Two-electron density-matrix bounds for BeCH₃, (7e, 9o)

The model geometry is C3v, with these bond lengths in Å: Be–C 1.70; each C–H 1.10. Angle: H1–C–H2 107°. H is the Coulomb Hamiltonian of 7 electrons in the 9 natural orbitals of a ²A′ CASSCF/def2-SVP solution, with 3 inner orbitals (3 a′) kept full. This finite model is defined by its integrals in double precision, and its lower bounds say nothing about the continuum.

Orbitals (Cs labels; main atomic weights; outer means beyond the valence shells):
1 (a′): σ(C–H); H 1s 42%, C 2p 35%
2 (a′): σ(C–H1); C 2p 56%, H1 1s 29%
3 (a″): σ(C–H2, C–H3); C 2p 56%, H2/H3 1s 44%
4 (a′): on Be; Be 2s 64%, Be 2p 28%
5 (a′): σ*(C–H); H 1s 50%, C 2s 30%
6 (a′): σ*(C–H1); C 2p 42%, H1 1s 36%
7 (a″): σ*(C–H2, C–H3); H2/H3 1s 54%, C 2p 42%
8 (a′), 9 (a″): outer

The determinant Φ with occupations |222100000⟩ and unpaired spins up lies at −54.1552 hartree. E is H's lowest doublet eigenvalue, in millihartree (mEh) from there, and −E will be called the correlation energy. How closely does each positivity condition bound E, and what does it forbid?

Energy bounds are rounded outwards (lower ones down, upper ones up). The gaps and percentages that follow come from the printed numbers, and are rounded down where marked ≥.

⟨H⟩ is linear in the one- and two-electron density matrices (the moments), so its minimum under conditions that every state obeys is a lower bound, here certified in interval arithmetic. The minimizing moments are called the optimum. With annihilators a, occupations n = a†a and their total N, ⟨B†B⟩ ≥ 0 for any linear combination B of monomials aa (D), a†a† (Q) or a†a (G). For aaa (T1) or a†aa (T2), the three-electron terms cancel in ⟨B†B + BB†⟩ ≥ 0. With S_z = S = 1/2, the sum rules are ⟨X(N↑ − 4)⟩ = ⟨X(N↓ − 3)⟩ = ⟨XS₊⟩ = 0 for X = 1 or a†a. They fix 6 ↑↑, 12 ↑↓ and 3 ↓↓ electron pairs, and 10, 30 and 15 hole pairs. The 2,439 distinct moments fill blocks of these sizes.
operators | A′ | A″
D, Q, ΔS_z = 0 | 45 | 36
D, Q, ΔS_z = ±1 | 18 | 18
G, ΔS_z = 0 | 90 | 72
G, ΔS_z = ±1 | 45 | 36
T1, ΔS_z = ±1/2 | 162 | 162
T1, ΔS_z = ±3/2 | 38 | 46
T2, ΔS_z = ±1/2 | 540 | 513
T2, ΔS_z = ±3/2 | 162 | 162

H couples Φ by V = 131 mEh to a function with occupations |112111000⟩ that lies Δ = 2021 above it, so those two alone reach about Δ/2 − √(V² + Δ²/4) = −8.5. Full CI (3,048 ²A′ functions) gives a state Ψ with the leading weights |222100000⟩ 0.963, |112111000⟩ 0.0043, |121110100⟩ 0.0043, |220100200⟩ 0.0040, |202102000⟩ 0.0040, |022120000⟩ 0.0030 and occupations 1.978, 1.974, 1.974, 1.000, 0.021, 0.019, 0.019, 0.007, 0.007. Ψ proves E ≤ −72.6057 and is numerically exact, so a lower bound's gap to that is its own slack. Among cheaper upper bounds, CISD (212 functions) gives −70.5, CISDT (906 functions) gives −70.87 and CISDTQ (2,013 functions) gives −72.583, with excitations counted by orbital occupations.

In the ladder, Pauli caps each spin orbital at one electron. An eigenvalue is the least value of a condition's mean square over B with coefficients of norm 1, and the last column has those below −10⁻⁵ of the next two conditions, at each optimum.
conditions | E ≥ | gap | gap over −E | seconds | eigenvalues
D | −1720 | 1647.3943 | 2269% | 4.8 | Q −1.6, G −4.2
D+Pauli | −1294 | 1221.3943 | 1682% | 6.5 | Q −0.91, G −2.1
DQ | −327 | 254.3943 | 350% | 6.7 | G −0.64, T1 −0.15
DG | −84.79 | 12.1843 | 17% | 8.9 | Q −0.018, T1 −0.018
DQG | −82.73 | 10.1243 | 14% | 9.2 | T1 −0.0035, T2 −0.0052
DQG+T1 | −77.53 | 4.9243 | 6.8% | 16 | T2 −0.0025
DQG+T2 | −72.7618 | 0.1561 | 0.21% | 99 | –
DQG+T1+T2 | −72.7618 | 0.1561 | 0.21% | 104 | –

D alone lets orbital 1 [σ(C–H)] hold 3.29 electrons, and Pauli closes 26% of the D gap.

The D+Pauli optimum violates Q, for example on orbitals 1 [σ(C–H)] and 2 [σ(C–H1)]. For B = a†₁↓a†₂↑, B†B = (1−n₁↓)(1−n₂↑) = 1 − n₁↓ − n₂↑ + n₁↓n₂↑ has the mean 0.003 in Ψ, but −0.488 in that optimum. In all, Q closes 79% of the D+Pauli gap. Imposing this inequality alone gives E ≥ −1286, or 0.8% of the gain from Q. All of Q on these 2 orbitals gives E ≥ −1192, or 11% of that gain.

The DQ optimum violates G, for example on orbitals 2 [σ(C–H1)] and 3 [σ(C–H2, C–H3)]. For B = a†₂↑a₃↑, B†B = (1−n₂↑)n₃↑ = n₃↑ − n₂↑n₃↑ has the mean 0.012 in Ψ, but −0.034 in that optimum. In all, G closes 96% of the DQ gap. Imposing this inequality alone gives E ≥ −325, or 0.8% of the gain from G. All of G on these 2 orbitals gives E ≥ −322, or 2.0% of that gain.

The DG optimum violates Q, for example on orbitals 1 [σ(C–H)], 2 [σ(C–H1)], 5 [σ*(C–H)] and 6 [σ*(C–H1)]. Take B₁ = a†₆↑a†₆↓, B₂ = a†₅↑a†₅↓, B₃ = a†₂↑a†₂↓ and B₄ = a†₁↑a†₁↓.
rounded mean of | Ψ | DG
B₁†B₁ = (1−n₆↑)(1−n₆↓) = 1 − n₆↑ − n₆↓ + n₆↑n₆↓ | 0.9858 | 0.9861
B₂†B₂ = (1−n₅↑)(1−n₅↓) = 1 − n₅↑ − n₅↓ + n₅↑n₅↓ | 0.9832 | 0.9844
B₃†B₃ = (1−n₂↑)(1−n₂↓) = 1 − n₂↑ − n₂↓ + n₂↑n₂↓ | 0.0071 | 0.0075
B₄†B₄ = (1−n₁↑)(1−n₁↓) = 1 − n₁↑ − n₁↓ + n₁↑n₁↓ | 0.0044 | 0.0074
B₁†B₂ = a₆↓a₆↑a†₅↑a†₅↓ = a†₅↑a†₅↓a₆↓a₆↑ | 0.0029 | 0.0055
B₁†B₃ = a₆↓a₆↑a†₂↑a†₂↓ = a†₂↑a†₂↓a₆↓a₆↑ | −0.0635 | −0.0765
B₁†B₄ = a₆↓a₆↑a†₁↑a†₁↓ = a†₁↑a†₁↓a₆↓a₆↑ | −0.0181 | −0.0342
B₂†B₃ = a₅↓a₅↑a†₂↑a†₂↓ = a†₂↑a†₂↓a₅↓a₅↑ | −0.0243 | −0.0274
B₂†B₄ = a₅↓a₅↑a†₁↑a†₁↓ = a†₁↑a†₁↓a₅↓a₅↑ | −0.0552 | −0.0763
B₃†B₄ = a₂↓a₂↑a†₁↑a†₁↓ = a†₁↑a†₁↓a₂↓a₂↑ | 0.0036 | −0.0008
For B = B₁ + B₂ + 7B₃ + 7B₄, the last column gives ⟨B†B⟩ = 0.9861 + 0.9844 + 49×0.0075 + 49×0.0074 + 2×0.0055 − 14×0.0765 − 14×0.0342 − 14×0.0274 − 14×0.0763 − 98×0.0008 = −0.3684, against 0.6357 in Ψ. In all, Q closes 17% of the DG gap. Imposing this 4×4 block alone gives E ≥ −84.69, or 4.9% of the gain from Q. All of Q on these 4 orbitals gives E ≥ −84.67, or 5.8% of that gain.

The DQG optimum violates T1, for example on orbitals 1 [σ(C–H)], 5 [σ*(C–H)] and 8 [outer]. Take B₁ = a₈↓a₈↑a₁↓ and B₂ = a₅↓a₅↑a₁↓ (braces are anticommutators).
rounded mean of | Ψ | DQG
{B₁†, B₁} = n₁↓n₈↑n₈↓ + (1−n₁↓)(1−n₈↑)(1−n₈↓) = 1 − n₁↓ − n₈↑ − n₈↓ + n₁↓n₈↑ + n₁↓n₈↓ + n₈↑n₈↓ | 0.0110 | 0.0120
{B₂†, B₂} = n₁↓n₅↑n₅↓ + (1−n₁↓)(1−n₅↑)(1−n₅↓) | 0.0035 | −0.0003
{B₁†, B₂} = [n₁↓ + (1−n₁↓)]a†₈↑a†₈↓a₅↓a₅↑ = a†₈↑a†₈↓a₅↓a₅↑ | 0.0021 | 0.0032
The last column's −0.0003 for B₂ is already impossible, and the cross term makes it worse. For B = B₁ − 3B₂, ⟨B†B + BB†⟩ = 0.0120 − 9×0.0003 − 6×0.0032 = −0.0099, against 0.0299 in Ψ. In all, T1 closes 51% of the DQG gap. Imposing this 2×2 block alone gives E ≥ −82.71, or 0.4% of the gain from T1. All of T1 on these 3 orbitals gives E ≥ −82.71, or 0.4% of that gain.

The DQG optimum violates T2, for example on orbitals 2 [σ(C–H1)], 3 [σ(C–H2, C–H3)], 4 [on Be] and 8, 9 [outer]. Take B₁ = a†₈↓a₄↑a₂↑, B₂ = a†₉↓a₄↑a₃↑, B₃ = a†₃↓a₉↑a₄↑ and B₄ = a†₂↓a₈↑a₄↑.
rounded mean of | Ψ | DQG
{B₁†, B₁} = n₂↑n₄↑(1−n₈↓) + (1−n₂↑)(1−n₄↑)n₈↓ = n₈↓ + n₂↑n₄↑ − n₂↑n₈↓ − n₄↑n₈↓ | 0.9847 | 0.9849
{B₂†, B₂} = n₃↑n₄↑(1−n₉↓) + (1−n₃↑)(1−n₄↑)n₉↓ | 0.9847 | 0.9849
{B₃†, B₃} = (1−n₃↓)n₄↑n₉↑ + n₃↓(1−n₄↑)(1−n₉↑) | 0.0017 | 0.0022
{B₄†, B₄} = (1−n₂↓)n₄↑n₈↑ + n₂↓(1−n₄↑)(1−n₈↑) | 0.0017 | 0.0022
{B₁†, B₂} = −[n₄↑ + (1−n₄↑)]a†₂↑a†₉↓a₈↓a₃↑ = −a†₂↑a†₉↓a₈↓a₃↑ | −0.0006 | −0.0008
{B₁†, B₃} = −[n₄↑ + (1−n₄↑)]a†₂↑a†₃↓a₉↑a₈↓ = −a†₂↑a†₃↓a₉↑a₈↓ | 0.0107 | 0.0178
{B₁†, B₄} = [n₄↑ + (1−n₄↑)]a†₂↑a†₂↓a₈↓a₈↑ = a†₂↑a†₂↓a₈↓a₈↑ | −0.0349 | −0.0436
{B₂†, B₃} = [n₄↑ + (1−n₄↑)]a†₃↑a†₃↓a₉↓a₉↑ = a†₃↑a†₃↓a₉↓a₉↑ | −0.0349 | −0.0436
{B₂†, B₄} = −[n₄↑ + (1−n₄↑)]a†₂↓a†₃↑a₉↓a₈↑ = −a†₂↓a†₃↑a₉↓a₈↑ | 0.0107 | 0.0178
{B₃†, B₄} = −[n₄↑ + (1−n₄↑)]a†₂↓a†₉↑a₈↑a₃↓ = −a†₂↓a†₉↑a₈↑a₃↓ | −0.0006 | −0.0007
For B = B₁ − B₂ − 13B₃ + 13B₄, the last column gives ⟨B†B + BB†⟩ = 0.9849 + 0.9849 + 169×0.0022 + 169×0.0022 + 2×0.0008 − 26×0.0178 − 26×0.0436 − 26×0.0436 − 26×0.0178 + 338×0.0007 = −0.2412, against 0.3768 in Ψ. In all, T2 closes 98% of the DQG gap. Imposing this 4×4 block alone gives E ≥ −82.70, or 0.3% of the gain from T2. All of T2 on these 5 orbitals gives E ≥ −82.63, or 1.0% of that gain.

The DQG+T1 optimum violates T2, for example on orbitals 4 [on Be], 6 [σ*(C–H1)] and 7 [σ*(C–H2, C–H3)]. For B = a†₄↓a₇↑a₆↑, {B†, B} = (1−n₄↓)n₆↑n₇↑ + n₄↓(1−n₆↑)(1−n₇↑) = n₄↓ − n₄↓n₆↑ − n₄↓n₇↑ + n₆↑n₇↑ has the mean 0.00025 in Ψ, but −0.00019 in that optimum. In all, T2 closes 97% of the DQG+T1 gap. Imposing this inequality alone gains next to nothing. All of T2 on these 3 orbitals gains next to nothing.

The optima's moments, here and above, are uncertified. In this selection, n with no arrow counts both spins.
rounded mean of | Ψ | DQG+T1+T2 | DQG+T1 | DQG | DQ
n₁ | 1.978 | 1.978 | 1.977 | 1.973 | 1.883
n₂, n₃ | 1.974 | 1.974 | 1.971 | 1.970 | 1.858
n₄ | 1.000 | 1.000 | 1.001 | 0.999 | 0.992
n₅ | 0.021 | 0.021 | 0.022 | 0.024 | 0.113
n₆, n₇ | 0.019 | 0.019 | 0.020 | 0.022 | 0.095
n₈, n₉ | 0.007 | 0.007 | 0.009 | 0.010 | 0.052
a†₆↑a†₆↓a₂↓a₂↑ | −0.064 | −0.064 | −0.068 | −0.072 | −0.201
a†₅↑a†₅↓a₁↓a₁↑ | −0.055 | −0.056 | −0.060 | −0.071 | −0.190
a†₈↑a†₈↓a₂↓a₂↑ | −0.035 | −0.035 | −0.041 | −0.044 | −0.141

So −72.7618 ≤ E ≤ −72.6057. CISD provably holds at least 70.5/82.73 ≥ 85.2% of the correlation energy by DQG, and 70.5/72.7618 ≥ 96.8% by DQG+T1+T2.